Where the heavier nuclei go in LiH₄⁶⁺ as a piece of the body-centred cubic lattice

Sites 1–5 are fixed at (0,0,1), (1,1,0), (2,2,1), (3,3,2) and (4,4,1), in units of 0.7/√3. Arrangement I has Li on 1; II has Li on 2; III has Li on 3. The other sites hold protons. An electron in ℝ³ has H = −½Δ − Σ Zᵢ/rᵢ in atomic units, Zᵢ being the 5 charges and rᵢ its distances to them. How do I, II and III rank by the ground energy E, and by E + U with the nuclear repulsion U?

Bounds are rounded outwards (lower ones down, upper ones up). Differences and the percentage come from the printed bounds.

First, each one's point group, its repulsion, and the upper bound from an atomic orbital exp(−Zᵢrᵢ) on the best site:
I (Cs): U = 6/0.7 + 4/√(3.92/3) + 1/1.4 + 4/√(9.31/3) + 3/√(15.68/3) is in [16.3678, 16.3679]. Site 1 feels the potential 1/0.7 + 1/1.14 + 1/1.76 + 1/2.29 ≈ 3.31, and gives E ≤ −7.73.
II (Cs): U = 8/0.7 + 2/√(3.92/3) + 3/1.4 + 4/√(9.31/3) + 1/√(15.68/3) is in [18.0290, 18.0291]. Site 2 feels the potential 2/0.7 + 1/1.4 + 1/1.76 ≈ 4.14, and gives E ≤ −8.50.
III (C₂h): U = 8/0.7 + 6/√(3.92/3) + 1/1.4 + 2/√(9.31/3) + 1/√(15.68/3) is in [18.9644, 18.9645]. Site 3 feels the potential 2/0.7 + 2/1.14 ≈ 4.61, and gives E ≤ −8.96.

By Lieb's monotonicity theorem, E can't fall if none of the 10 distances shrinks. No matching of equal nuclei does that for any two of I, II and III.

Write E = −k²/2. Relative to −½Δ + k²/2, each k/rᵢ has the eigenvalue 1/n on the nth shell of Sturmians (hydrogen orbitals with exponent k) about its site. Raising these to 1/(N+1) past shell N can only strengthen the attraction, and dropping them only weaken it, so finite matrices enclose E (Birman–Schwinger). The table has these enclosures, and how many of the 3 pairs they order.
N | I | II | III | by E | by E+U | time
2 | [−9.78, −6.19] | [−10.1, −6.8] | [−10.2, −7.0] | 0 | 0 | 30 ms
4 | [−8.40, −7.26] | [−8.96, −8.09] | [−9.24, −8.68] | 1 | 1 | 50 ms
6 | [−8.12, −7.70] | [−8.77, −8.48] | [−9.12, −8.94] | 3 | 3 | 90 ms
8 | [−8.04, −7.84] | [−8.72, −8.58] | [−9.086, −9.001] | 3 | 3 | 0.3 s
11 | [−7.998, −7.912] | [−8.690, −8.632] | [−9.069, −9.030] | 3 | 3 | 3.0 s

With the best bounds above, the differences in E are II − III in [0.340, 0.437] and I − II in [0.63, 0.78]. So III < II < I. The widest enclosure is 8.3% of the least difference between III and I, 1.032. The differences in E + U are II − I in [0.88, 1.03] and III − II in [0.498, 0.596]. So I < II < III.